Temple and Lehmann bounds for a hollow exponential well in the s wave

In the continuum in three dimensions, H = −∇² + V(r) (ħ = 1, mass ½), with V(r) = −2r e^(−r). Bound the lowest level E with ℓ = 0, using N-term polynomials in r times r e^(−0.4r) or in r² times r e^(−0.07r²) as reduced radial functions. Errors are relative to the binding energy.

Bounds are rounded outwards (lower ones down, upper ones up). Errors and the gap come from the printed numbers.

Temple's bound, E ≥ ⟨H⟩ − σ²/(ρ − ⟨H⟩) with σ² = ⟨H²⟩ − ⟨H⟩², follows from (H − E)(H − ρ) ≥ 0. It needs a ρ above ⟨H⟩ and no higher than the rest of this sector's spectrum. Bargmann's limit on the number of levels, ∫ r max(−V, 0) dr ≈ 4.000, doesn't exclude a second one, but a validated node count does, so ρ = 0. For reference, node counting gives −0.1488587 < E < −0.1488586. The tables give the N-term Ritz upper bound, that state's variance and Temple bound, and Lehmann's lower bound. Brackets give errors from the middle of the node count's interval.

For u = r e^(−0.4r), Hu/u = 0.8/r − 0.16 − 2r e^(−r). ⟨1/r⟩ = 2/5 = 0.4 and ⟨r e^(−r)⟩ = 320/2187 ≈ 0.146319, so ⟨H⟩ ≈ −0.132638. The square is 0.64/r² − 0.256/r + 0.0256 − 3.2e^(−r) + 0.64r e^(−r) + 4r²e^(−2r), so ⟨H²⟩ ≈ 0.204800 − 0.102400 + 0.025600 − 0.280933 + 0.093644 + 0.142798 ≈ 0.083509 and σ² ≈ 0.065916. Temple subtracts 0.065916/0.13264 ≈ 0.4970.
With u normalized and ru added, the matrices of 1, H and H² are S ≈ [[1, 3.75], [3.75, 18.75]], H ≈ [[−0.132638, −0.450307], [−0.450307, −0.806409]] and G ≈ [[0.0835091, −0.0480718], [−0.0480718, 0.69404]]. From the unrounded entries, Ritz's equation is λ² − 0.0179045λ − 0.0204407 ≈ 0. Lehmann's bound, the best Temple bound in the span, is the root below ρ of det(G − ρH − λ(H − ρS)), here λ² − 2.11544λ − 0.580778 ≈ 0.
N | Ritz | its σ² | its Temple bound | Lehmann
1 | −0.1326 (11%) | 0.0659 | −0.630 (323%) | −0.630 (323%)
2 | −0.1342 (9.8%) | 0.0931 | −0.828 (456%) | −0.246 (65%)
3 | −0.13889 (6.7%) | 0.04765 | −0.482 (224%) | −0.210 (41%)
4 | −0.1447 (2.8%) | 0.01246 | −0.231 (55%) | −0.168 (13%)
6 | −0.14854 (0.21%) | 0.00521 | −0.184 (24%) | −0.165 (11%)
8 | −0.14865 (0.14%) | 0.00789 | −0.202 (36%) | −0.1574 (5.7%)
At N = 8 (40 ms), the Ritz state's innermost 1% of probability carries 91% of σ², and its outermost 1% carries under 1%.

For u = r e^(−0.07r²), Hu/u = 0.42 − 0.0196r² − 2r e^(−r). ⟨r²⟩ = 75/7 ≈ 10.714286 and ⟨r e^(−r)⟩ ≈ 0.17339632, so ⟨H⟩ ≈ −0.1367926. The square is 0.1764 − 0.016464r² + 0.00038416r⁴ − 1.68r e^(−r) + 0.0784r³e^(−r) + 4r²e^(−2r), so ⟨H²⟩ ≈ 0.17640000 − 0.17640000 + 0.07350000 − 0.29130582 + 0.08343626 + 0.16444560 ≈ 0.0300760 and σ² ≈ 0.0113638. Temple subtracts 0.0113638/0.136793 ≈ 0.08307.
Adding r²u gives S ≈ [[1, 10.7143], [10.7143, 191.327]], H ≈ [[−0.136793, −1.37848], [−1.37848, 7.16417]] and G ≈ [[0.030076, 0.408536], [0.408536, 14.0754]]. From the unrounded entries, Ritz's equation is λ² − 0.137603λ − 0.0376346 ≈ 0. Lehmann's is λ² − 0.202636λ − 0.0890325 ≈ 0.
N | Ritz | its σ² | its Temple bound | Lehmann
1 | −0.136 (8.6%) | 0.0114 | −0.220 (48%) | −0.220 (48%)
2 | −0.137 (8.0%) | 0.0109 | −0.217 (46%) | −0.214 (44%)
3 | −0.14787 (0.66%) | 0.00191 | −0.161 (8.2%) | −0.161 (8.2%)
4 | −0.14787 (0.66%) | 0.00187 | −0.161 (8.2%) | −0.1585 (6.5%)
6 | −0.14868 (0.12%) | 0.000928 | −0.1550 (4.1%) | −0.1547 (3.9%)
8 | −0.148760 (0.066%) | 0.000839 | −0.1544 (3.7%) | −0.1544 (3.7%)
At N = 8 (1.3 s), the Ritz state's innermost 1% of probability carries 67% of σ², and its outermost 1% carries 2%.

With ρ = 0, the tables give at best −0.1544 ≤ E ≤ −0.148760, a gap of 3.8%.